Building the Kantorovich potential of three electrons on 9 sites of a square lattice

A finite lattice model has three electrons, at most one per site. The sites are A (0,0), B (1,0), C (2,0), D (0,1), E (1,1), F (2,1), G (0,2), H (1,2), J (2,2):

  A B C
  D E F
  G H J

The Coulomb pair energy 120/r is rounded to w = 120, 85, 60, 54, 42 at squared distances r² = 1, 2, 4, 5, 8. The mean occupations are ρ = A 0.2, B 0.2, C 0.2, D 0.4, E 0.4, F 0.2, G 0.8, H 0.4, J 0.2. A plan is a mixture of configurations (lists of occupied sites) with these means, and V is the least mean repulsion of any plan. No quantum state with these occupations has less.

The pair energies are
    B   C   D   E   F   G   H   J
A 120  60 120  85  54  60  54  42
B     120  85 120  85  54  60  54
C          54  85 120  42  54  60
D             120  60 120  85  54
E                 120  85 120  85
F                      54  85 120
G                         120  60
H                             120

Given any potential u on the sites, call a configuration's repulsion minus its sum of u its net energy. If c is the lowest of the 84 net energies, averaging gives V ≥ c + Σ u_i ρ_i. Start from u = 0. The lowest configurations are ACG, ACJ, AGJ, CGJ, so V ≥ c = 60 + 60 + 42 = 162.

If every lowest configuration has at most k electrons in a set S, but ρ(S) > k, raising u on S by δ gains δ(ρ(S) − k), until a fuller configuration ties. Each step scans many sets for an S with a large gain. It lists the configurations that are lowest, then one that ties with them soonest and its present net energy.
1. S = DEGH has ρ = 2 but gets at most 1 from ACG, ACJ, AGJ, CGJ. CDH has 2 there, at 193, so δ = 31. Now u = (0, 0, 0, 31, 31, 0, 31, 31, 0), c = 131, V ≥ 193.
2. S = ABDEGH has ρ = 2.4 but gets at most 2 from ACG, AGJ, CDH, CGJ. AEG has 3 there, at 230 − 31 − 31 = 168, so δ = 37. Now u = (37, 37, 0, 68, 68, 0, 68, 68, 0), c = 57, V ≥ 207.8.
3. S = DEFGHJ has ρ = 2.4 but gets at most 2 from ACG, AEG, AGJ, BDH, CDH. DFH has 3 there, at 230 − 68 − 68 = 94, so δ = 37. Now u = (37, 37, 0, 105, 105, 37, 105, 105, 37), c = −17, V ≥ 222.6.
4. S = BCFG has ρ = 1.4 but gets 1 from AEG, AGJ, BDH, CDH, DFH, EGJ. BGH has 2 there, at 234 − 37 − 105 − 105 = −13, so δ = 4. Now u = (37, 41, 4, 105, 105, 41, 109, 105, 37), c = −21, V ≥ 224.2.

The lowest configurations can now be mixed into ρ, and such a plan attains the bound:
probability | configuration | repulsion | sum of u
0.2 | AEG | 85 + 60 + 85 = 230 | 251
0.2 | BGH | 54 + 60 + 120 = 234 | 255
0.2 | CDH | 54 + 54 + 85 = 193 | 214
0.2 | DFG | 60 + 120 + 54 = 234 | 255
0.2 | EGJ | 85 + 85 + 60 = 230 | 251
Hence V = 0.2·230 + 0.2·234 + 0.2·193 + 0.2·234 + 0.2·230 = 224.2, which is 107.68 below the mean field, Σ_{i<j} w_ij ρ_i ρ_j = 331.88. Relative to that 107.68, the gap was 58% initially, 29% after step 1, 15% after step 2 and 1.5% after step 3.